Klein–Gordon levels of a pion bound to a uniformly charged Zr nucleus, from both sides

In the continuum in three dimensions (ħ = c = 1, unit mass), (E − V)²ψ = (1 − ∇²)ψ with V = −0.292(3 − r²/14.44)/7.6 for r < 3.8 and −0.292/r beyond. This models a fixed nucleus with Z = 40, with rounded parameters and no other forces, and mc² is taken as 139.6 MeV. Bound the lowest positive E for ℓ = 0, ℓ = 1 and ℓ = 2. Errors are relative to the binding energy 1 − E.

Bounds are rounded outwards (lower ones down, upper ones up). Errors come from the printed numbers.

In each sector, and for any φ(r), completing a square gives 1 − ∇² ≥ M = 1 + φ′ + (2ℓ + 2)φ/r − φ². A solution needs (E − V)² ≥ M somewhere, and V ≤ 0, so E ≥ inf L with L = V + √M. From above, a trial energy E < 1 is at or above the level once ⟨(E − V)²⟩ ≥ 1 + ⟨p²⟩ in some state, so any reduced radial function u gives E ≤ ⟨V⟩ + √(1 + ⟨p²⟩ − ⟨V²⟩ + ⟨V⟩²). From a simple start, and with coefficients from convex optimization, each step adds the term that does best and can be rounded and proved in interval arithmetic, with near ties going to the shorter formula. A few of the others, picked by rank, are compared with it, using unrounded and uncertified optima. The tables give L at a few radii, the lower bound's error, and the time to round and prove it. Errors are measured from the middle of a validated node count's interval.

Take ℓ = 0. As V ≥ −0.292/r, N = ½ + √(0.25 − 0.085264) ≈ 0.905877 gives E ≥ N/√(N² + 0.085264) ≥ 0.9517 (50%).
1. With φ = 0.27, M = 0.54/r + 0.9271 and L ≥ 0.957, tightest at r ≈ 3.7.
2. Adding r e^(−r) removes 84% of the error. That gain would be 87% as large with e^(−0.5r) and 25% with r/(400 + r²). With φ = 0.225 − 0.378r e^(−r), M = 0.45/r + 0.949375 − 1.134e^(−r) + 0.5481r e^(−r) − 0.142884r²e^(−2r) and L ≥ 0.966, tightest at r ≈ 1.1, 3.6 and 6.0.
3. Adding e^(−0.2r) removes 49% of the error. That gain would be 99% as large with r/(400 + r²) and 65% with r/√(400 + r²). With φ = 0.249 − 0.316r e^(−r) − 0.063e^(−0.2r), M = 0.498/r + 0.937999 − 0.126e^(−0.2r)/r + 0.043974e^(−0.2r) − 0.003969e^(−0.4r) − 0.948e^(−r) + 0.473368r e^(−r) − 0.039816r e^(−1.2r) − 0.099856r²e^(−2r) and L ≥ 0.96683, tightest at r ≈ 3.5 and 8.6.
A node count gives 0.9676982 < E < 0.9676983.
step | L(1) | L(3.2) | L(6) | L(10) | L(20) | error | time
1 | 1.0986 | 0.9588 | 0.9598 | 0.9613 | 0.9622 | 33% | 20 ms
2 | 0.9665 | 0.9669 | 0.9661 | 0.9681 | 0.9712 | 5.3% | 80 ms
3 | 0.96724 | 0.96726 | 0.96723 | 0.96686 | 0.96703 | 2.7% | 0.1 s
u = r e^(−0.2r) has ⟨p²⟩ = 1/25 = 0.04, ⟨V⟩ ≈ −0.050903 and ⟨V²⟩ ≈ 0.003299, so the root is about 1.019457 and E ≤ 0.96856 (2.7%). u = r e^(−0.242√(r² + 9)) has ⟨p²⟩ ≈ 0.0438137, ⟨V⟩ ≈ −0.0536214 and ⟨V²⟩ ≈ 0.0035313, so the root is about 1.0213509 and E ≤ 0.967730 (0.098%). The Schrödinger level, near 0.968240 with its rest mass, is too high by about 1.7%.

Take ℓ = 1. As V ≥ −0.292/r, N = ½ + √(2.25 − 0.085264) ≈ 1.97130 gives E ≥ N/√(N² + 0.085264) ≥ 0.989206 (0.64%).
1. With φ = 0.15, M = 0.6/r + 0.9775 and L ≥ 0.98868, tightest at r ≈ 3.8 and ∞.
2. Adding r/(4 + r²) removes 88% of the error. That gain would be 99.7% as large with r/(0.5 + r). With φ = 0.1464 + 0.031r/(4 + r²), M = 0.5856/r + 0.97856704 + 0.155/(4 + r²) − 0.0090768r/(4 + r²) − 0.062961r²/(4 + r²)² and L ≥ 0.989205, tightest at r ≈ 16.
A node count gives 0.98927497 < E < 0.98927498.
step | L(4) | L(9.4) | L(16) | L(25) | L(40) | error | time
1 | 0.98884 | 0.98939 | 0.98922 | 0.98907 | 0.98894 | 5.5% | 20 ms
2 | 0.989254 | 0.989214 | 0.989205 | 0.989208 | 0.989213 | 0.65% | 80 ms
u = r² e^(−0.15r) has ⟨p²⟩ = 9/400 = 0.0225, ⟨V⟩ ≈ −0.0218307 and ⟨V²⟩ ≈ 0.0006211, so the root is about 1.0111160 and E ≤ 0.989286 (0.10%). u = r² e^(−0.148√(r² + 2.25)) has ⟨p²⟩ ≈ 0.02157169, ⟨V⟩ ≈ −0.02138443 and ⟨V²⟩ ≈ 0.00059412, so the root is about 1.01066061 and E ≤ 0.9892762 (0.011%).

Take ℓ = 2. As V ≥ −0.292/r, N = ½ + √(6.25 − 0.085264) ≈ 2.9828886 gives E ≥ N/√(N² + 0.085264) ≥ 0.995242772 (0.0016%).
1. With φ = 0.1006, M = 0.6036/r + 0.98987964 and L ≥ 0.99492, tightest at r ≈ 3.8 and ∞.
2. Adding r/(4 + r²) removes 99% of the error. That gain would be 99.6% as large with r/(2 + r). With φ = 0.09736 + 0.0202r/(4 + r²), M = 0.58416/r + 0.9905210304 + 0.1414/(4 + r²) − 0.003933344r/(4 + r²) − 0.04080804r²/(4 + r²)² and L ≥ 0.9952412, tightest at r ≈ 31.
3. Adding r/(25 + r²) removes 89% of the error. That gain would be 98% as large with r e^(−0.5r). With φ = 0.0974269 + 0.0232r/(4 + r²) − 0.0061r/(25 + r²), φ′ + 6φ/r = 0.5845614/r + 0.0232(28 + 5r²)/(4 + r²)² − 0.0305(35 + r²)/(25 + r²)² and L ≥ 0.99524267, tightest at r ≈ 24 and ∞.
A node count gives 0.9952428458 < E < 0.9952428459.
step | L(10) | L(22) | L(34) | L(50) | L(70) | error | time
1 | 0.99561 | 0.99535 | 0.99522 | 0.99514 | 0.99508 | 6.8% | 20 ms
2 | 0.9952712 | 0.9952426 | 0.9952413 | 0.9952424 | 0.9952437 | 0.035% | 90 ms
3 | 0.99524646 | 0.99524268 | 0.99524270 | 0.99524272 | 0.99524272 | 0.0037% | 0.2 s
u = r³ e^(−0.098r) has ⟨p²⟩ = 0.009604, ⟨V⟩ ≈ −0.0095386011 and ⟨V²⟩ ≈ 0.0001091688, so the root is about 1.0047814768 and E ≤ 0.995242876 (0.00063%). u = r^2.99 e^(−0.0977r) has ⟨p²⟩ ≈ 0.00960926630, ⟨V⟩ ≈ −0.00954120321 and ⟨V²⟩ ≈ 0.00010930106, so the root is about 1.00478405630 and E ≤ 0.9952428531 (0.00015%).

Without the node counts, the best bounds above put the steps from one of these levels to the next between 2.99 and 3.14 MeV, and between 0.8329 and 0.8428 MeV.